Sums of squares for a spin-½ chain with XIX, YZY and XZ terms

Each site n ∈ ℤ has a spin ½, with Pauli matrices Xₙ, Yₙ, Zₙ, and

H = Σₙ [XₙXₙ₊₂ + 0.5 YₙZₙ₊₁Yₙ₊₂ − 2 XₙZₙ₊₁].

Bound the ground-state energy per site, e, by writing H as a constant plus squares.

Bounds are rounded outwards (lower ones down, upper ones up), but values after ≈ are rounded to the nearest. Gaps come from the printed numbers.

Term by term, e ≥ −3.5. Anticommuting terms do better: (X₁X₃ + 0.5Y₂Z₃Y₄ − 2X₂Z₃)² = 5.25, so e ≥ −√5.25 ≥ −2.292.

A square A†A has a nonnegative mean, and a Pauli string's lies in [−1, 1]. Write ≃ for equality once summed over translates.
A = 4 − X₁Z₂ − 3X₂Z₃ + 2X₁X₃ + Y₂Z₃Y₄ has A†A = 31 − 8X₁Z₂ − 24X₂Z₃ − 4Z₂X₃ + 16X₁X₃ + 8Y₂Z₃Y₄ ≃ 31 − 32X₁Z₂ − 4Z₁X₂ + 16X₁X₃ + 8Y₁Z₂Y₃.
The summand of H is then ≃ 0.0625 A†A − 1.9375 + 0.25 Z₁X₂, so e ≥ −1.9375 − 0.25 = −2.1875.

A better choice:
B = 12 − 5X₁Z₂ − 6X₂Z₃ + 4X₁X₃ + 2X₂X₄ + 2Y₂Z₃Y₄ has B†B = 229 − 120X₁Z₂ − 144X₂Z₃ − 40Z₂X₃ − 24Z₃X₄ + 96X₁X₃ + 48X₂X₄ + 48Y₂Z₃Y₄ − 8Z₂Z₃Z₄ + 16X₁X₂X₃X₄ ≃ 229 − 264X₁Z₂ − 64Z₁X₂ + 144X₁X₃ + 48Y₁Z₂Y₃ − 8Z₁Z₂Z₃ + 16X₁X₂X₃X₄.
C = 12 − 6X₁Z₂ + 6Z₂X₃ − 3X₁X₃ + 8X₂X₄ + 4Y₁Z₂Y₃ has C†C = 305 − 180X₁Z₂ + 180Z₂X₃ − 144X₁X₃ + 192X₂X₄ + 96Y₁Z₂Y₃ + 24Z₁Z₂Z₃ − 48X₁X₂X₃X₄ ≃ 305 − 180X₁Z₂ + 180Z₁X₂ + 48X₁X₃ + 96Y₁Z₂Y₃ + 24Z₁Z₂Z₃ − 48X₁X₂X₃X₄.
The summand of H is then ≃ (1/162) B†B + (1/486) C†C − 496/243 + (2/81) Z₁X₂ + (1/81) X₁X₃ + (1/162) Y₁Z₂Y₃, so e ≥ −496/243 − 2/81 − 1/81 − 1/162 = −1013/486 ≈ −2.0844.

Matrix-product states of bond dimension χ give e ≤ −1.770 (χ = 2), −1.798 (χ = 4), −1.803 (χ = 8) and −1.804 (χ = 16 to 32). From its unrounded means, the best has ⟨B†B⟩ = 26.4 and ⟨C†C⟩ = 46. With their weights these contribute 0.163 + 0.095 = 0.258 to its excess of about 0.280 over −1013/486, and the leftover strings the rest. The best product state found has −1.618, which puts the correlation energy at about 0.186. Gaps to −1.804 below are fractions of that.

A semidefinite program finds the best squares built from all strings, of limited length, in a window of sites, with leftover terms of H bounded by their size:

most factors | most sites spanned | window | strings | e ≥ | gap | time
1 | 1 | 4 | 13 | −3.5 | 912% | 0.02 s
1 | 1 | 12 | 37 | −3.5 | 912% | 0.03 s
2 | 2 | 4 | 40 | −2.039 | 126% | 0.03 s
2 | 2 | 10 | 112 | −1.979 | 94% | 0.4 s
2 | 3 | 6 | 100 | −1.918 | 61% | 0.3 s
3 | 3 | 4 | 112 | −2.009 | 110% | 0.2 s
3 | 3 | 6 | 208 | −1.881 | 41% | 3 s
2 | 3 | 10 | 184 | −1.894 | 48% | 3 s

So −1.881 ≤ e ≤ −1.804. The lower bound comes from the row (3, 3, 6), by a separate certificate that is not printed. The row (2, 3, 6) falls from −1.918 to −1.932 when the squares may not use Xₙ anywhere, −1.932 without Yₙ, −1.930 without Zₙ, −1.929 without XₙZₙ₊₁, −1.927 without ZₙXₙ₊₁, −1.926 without XₙXₙ₊₁, −1.926 without YₙYₙ₊₁ and −1.923 without the identity. Other strings, which it uses no more than these, were not tested.

uncertified mean | best row's optimum | trial state
XₙXₙ₊₂ | −0.606 | −0.573
YₙZₙ₊₁Yₙ₊₂ | −0.087 | −0.112
XₙZₙ₊₁ | 0.616 | 0.588
ZₙXₙ₊₁ | −0.606 | −0.568
ZₙZₙ₊₁Zₙ₊₂ | −0.034 | −0.057
XₙXₙ₊₁Xₙ₊₂Xₙ₊₃ | 0.266 | 0.233